Lowest energy at 5 flux quanta per cell in a square lattice with plane group p4mm

A spinless charge in the infinite plane has H = (−i∇ − A)² + V, with

V = 0.1 C₁ − 0.2 C₂ − 0.1 C₃
C₁ = cos x + cos y
C₂ = cos x cos y
C₃ = cos 3x cos y + cos x cos 3y

Lengths are in units of a/2π and energies of (2πħ/a)²/2m, for a square of side a. Reciprocal vectors G = (h, j) have integer entries, and |G|² = h² + j². The field B = curl A is uniform, and B times the cell's area is 2π × 5. Bound the bottom E₀ of the spectrum.

Bounds are rounded outwards (lower ones down, upper ones up) unless marked ≈, and the factors exp(−X/2) and √(1 − exp(−X)) below are rounded up. Percentages come from the printed numbers.

The cell's area is 4π², so B ≈ 0.7957747, and without V the Landau levels are (2n + 1)B. Term by term, V ≥ v = −(0.1×2 + 0.2×1 + 0.1×2) = −0.6. Hence E₀ ≥ B + v ≥ 0.195. By the diamagnetic inequality, E₀ is also at least its value with no field, which plane waves put above −0.018. To mix the two, let K = (−i∇ − A)² ≥ B and write H = 0.8K + (0.2K + V). The bracket is at least the bottom of −0.2∇² + V, which plane waves put above −0.118. So E₀ ≥ 0.8B − 0.118 ≥ 0.518, better than either.

Let P project on the lowest Landau level. It turns a wave exp(iG·r) into exp(−X/2) times a unitary, with X = |G|²/2B. These are the waves of V and V²:

wave | G² | sum of coefficients' sizes ≤ | X | exp(−X/2) ≤
C₁ | 1 | 2 | 0.6283 | 0.731
C₂ | 2 | 1 | 1.257 | 0.534
C₃ | 10 | 2 | 6.28 | 0.044
C₄ = cos 2x + cos 2y | 4 | 2 | 2.513 | 0.285
C₅ = cos 2x cos y + cos x cos 2y | 5 | 2 | 3.142 | 0.208
C₆ = cos 2x cos 2y | 8 | 1 | 5.0265 | 0.082
C₇ = cos 3x + cos 3y | 9 | 2 | 5.65 | 0.060
C₈ = cos 3x cos 2y + cos 2x cos 3y | 13 | 2 | 8.17 | 0.017
C₉ = cos 4x + cos 4y | 16 | 2 | 10.1 | 0.007
C₁₀ = cos 4x cos y + cos x cos 4y | 17 | 2 | 10.7 | 0.005
C₁₁ = cos 4x cos 2y + cos 2x cos 4y | 20 | 2 | 12.6 | 0.002
C₁₂ = cos 4x cos 4y | 32 | 1 | 20.1 | 0.001
C₁₃ = cos 6x + cos 6y | 36 | 2 | 22.6 | 0.001
C₁₄ = cos 6x cos 2y + cos 2x cos 6y | 40 | 2 | 25.1 | 0.001

So ‖PVP‖ ≤ 0.2×0.731 + 0.2×0.534 + 0.2×0.044 = 0.2618. Each wave leaks out of the level with amplitude √(1 − exp(−X)), so the squared coupling to higher levels is at most (0.2×0.684 + 0.2×0.846 + 0.2×1)² ≤ 0.2561. It's also at most ‖PV²P‖, and
V² = 0.025 − 0.02 C₁ + 0.02 C₂ + 0.0275 C₄ − 0.03 C₅ + 0.035 C₆ − 0.01 C₇ − 0.01 C₈ + 0.01 C₉ − 0.01 C₁₀ + 0.015 C₁₁ + 0.005 C₁₂ + 0.0025 C₁₃ + 0.0025 C₁₄
makes that at most 0.025 + 0.04×0.731 + 0.02×0.534 + 0.055×0.285 + 0.06×0.208 + 0.035×0.082 + 0.02×0.06 + 0.02×0.017 + 0.02×0.007 + 0.02×0.005 + 0.03×0.002 + 0.005×0.001 + 0.005×0.001 + 0.005×0.001 ≤ 0.0978. The two blocks of H are at least B − 0.2618 ≥ 0.5339 and 3B + v ≥ 1.7873. The 2×2 matrix with that diagonal and squared coupling 0.0978 gives E₀ ≥ 0.460, which is no improvement. From above, the level's Gaussian state damps each wave by exp(−X). Centred at (1, 1)π, where C₁ ≈ −2.00, C₂ ≈ 1.00 and C₃ ≈ 2.00, it gives E₀ ≤ 0.632.

The unitaries for (1, 0) and (0, 1) commute up to exp(±2πi × 1/5), so they reduce to 5×5 clock and shift matrices, times phases exp(iθ₁) and exp(iθ₂). Now let P keep N levels. At each θ, Ritz's method gives an upper bound. Any E < (2N + 1)B + v is a lower one if no eigenvalue falls below it on subtracting [PV²P − (PVP)²]/[(2N + 1)B + v − E] (Schur). The best state's energy is stationary in θ, so a grid of half-spacing δ misses it by at most ½Σ|V(G)|(|h| + |j|)²δ² ≈ 2.10δ², an allowance that the lower bounds include.

N | (2N + 1)B + v | E₀ ≥ | E₀ ≤ | width/(B − E₀) | allowance for θ | time
1 | 1.79 | 0.603 | 0.630 | 15% | 0.00028 | 2.3 s
2 | 3.38 | 0.6134 | 0.6191 | 3.2% | 3.2×10⁻⁵ | 3.8 s
4 | 6.56 | 0.61535 | 0.61632 | 0.54% | 3.2×10⁻⁵ | 4.5 s
8 | 12.93 | 0.61570 | 0.61585 | 0.083% | 3.2×10⁻⁵ | 12 s
20 | 32.03 | 0.615725 | 0.615758 | 0.018% | 3.2×10⁻⁵ | 51 s

So 0.615725 ≤ E₀ ≤ 0.615758, and the lattice lowers the energy by between 0.180016 and 0.180050. The lowest level's upper bound alone finds 92% of the proved 0.180016. At other fields:

flux quanta | B | E₀ | B − E₀
0 | 0 | [−0.018, −0.017] | [0.017, 0.018]
3 | 0.4775 | [0.358, 0.360] | [0.117, 0.120]
5 | 0.7957747 | [0.615725, 0.615758] | [0.180016, 0.180050]
10 | 1.5915 | [1.322, 1.323] | [0.268, 0.270]